Quantum free energy of a crystal with the diatomic honeycomb structure at T = 1/10

An infinite planar crystal has lattice vectors (1, 1) and (−1, 2) along two unit axes at 60°, with A of mass 1 at (0, 0) and B of mass 4 at (1, 0). Each pair along a unit vector n has energy ½κ(n·(u − u′))² in its in-plane displacements, with κ = 2 at distance 1 and κ = 1 at distance √3. With ħ and Boltzmann's constant 1, bound W, the excess of the quantum over the classical free energy per mode.

Bounds are rounded outwards (lower ones down, upper ones up), and the gaps between them come from the printed numbers.

W is the mean of g = T ln(sinh y/y), y = 5√x, over the eigenvalues x = ω² of D, the matrix of force constants with each row divided by the mass of its site. As a sum of T ln(1 + x/ν²) over Matsubara frequencies ν, g(x) has derivatives of alternating sign. Since (a − b)² ≤ 2a² + 2b² for each spring, x is at most twice the highest ω² of one atom with the rest clamped, so x ≤ 12.

Site A has three springs of 2 to mass 4 and six springs of 1 to mass 1, so its own block of D has eigenvalues 6, 6 and it adds to tr D² 2×6² + 3×1 + 6×1 = 81.
Site B has three springs of 2 to mass 1 and six springs of 1 to mass 4, so its own block of D has eigenvalues 3/2, 3/2 and it adds to tr D² 2×(3/2)² + 3×1 + 6×1/16 = 63/8.

For k = 0, 1, …, the moments mₖ = ⟨xᵏ⟩ begin 1, 15/4, 711/32, 77955/512, 2277591/2048, then about 8443.89. The means of (12 − x)xᵏ begin 33/4, 729/32, 58557/512, 1464249/2048, 80304111/16384. These means, and the rules and series below, use the unrounded moments.

A Gauss, Radau or Lobatto rule replaces the spectrum by a few weighted nodes with the same moments up to order K, fixing none, one or both ends of x's range as nodes. The others are the roots of a polynomial that is orthogonal under the weight which vanishes at those ends. The rule integrates a Hermite interpolant of g, whose remainder has one sign, so rules with a node at 0 give lower bounds and the others upper bounds.
K = 1: Lobatto gives (11/16) g(0) + (5/16) g(12), so W ≥ 0.430.
   Gauss gives g(15/4), so W ≤ 0.672.
K = 2: Radau gives (29/79) g(0) + (50/79) g(237/40), so W ≥ 0.568.
   Radau gives (242/271) g(243/88) + (29/271) g(12) ≈ 0.4910 + 0.1474, so W ≤ 0.639.
K = 3: Lobatto gives 0.309349 g(0) + 0.650146 g(5.0203) + 0.0405051 g(12) ≈ 0 + 0.526 + 0.056, so W ≥ 0.582.
   Gauss, from the roots of 5568x² − 47060x + 52761, gives 0.58219 g(1.3306) + 0.41781 g(7.1212) ≈ 0.1934 + 0.4203, so W ≤ 0.614.
K = 4: Radau, from the roots of 2251136x² − 22936400x + 44498531, gives 0.1911 g(0) + 0.4790 g(2.607) + 0.3299 g(7.582) ≈ 0 + 0.253 + 0.345, so W ≥ 0.598.
   Radau, from the roots of x² − 7.756x + 7.555, gives 0.5350 g(1.142) + 0.4532 g(6.614) + 0.01176 g(12) ≈ 0.159 + 0.436 + 0.016, so W ≤ 0.611.

Gaps are relative to the last row's midpoint, W ≈ 0.607, and some odd K are skipped.
K | W ≥ | W ≤ | gap/W
5 | 0.6011 | 0.6083 | 1.2%
6 | 0.6050 | 0.6079 | 0.48%
7 | 0.6054 | 0.6071 | 0.28%
8 | 0.60602 | 0.60695 | 0.15%
10 | 0.60641 | 0.60671 | 0.049%
12 | 0.60652 | 0.60663 | 0.018%
14 | 0.606548 | 0.606587 | 0.0064%
16 | 0.606563 | 0.606577 | 0.0023%
18 | 0.6065670 | 0.6065724 | 0.00089%
These rules and 18 exact moments took 0.2 s. The Wigner–Kirkwood series begins with about 1.563 − 7.715 + 83.92 − 1149 ≈ −1071, with growing terms. At K = 8, knowing only x ≤ 24 gives W ≤ 0.60703, and having no ceiling W ≤ 0.60710, which multiply the gap by 1.1 and 1.2.

Doubling the mass of every B changes the moments to 1, 27/8, 2631/128, 582795/4096, 34094535/32768, …, and K = 18 then gives 0.5412694 ≤ W′ ≤ 0.5412738. The reduced isotopic partition-function ratio r per B has ln r = 4(W − W′)/T, so 2.61172 ≤ ln r ≤ 2.61212, where Bigeleisen and Mayer's first-order formula gives 6.25.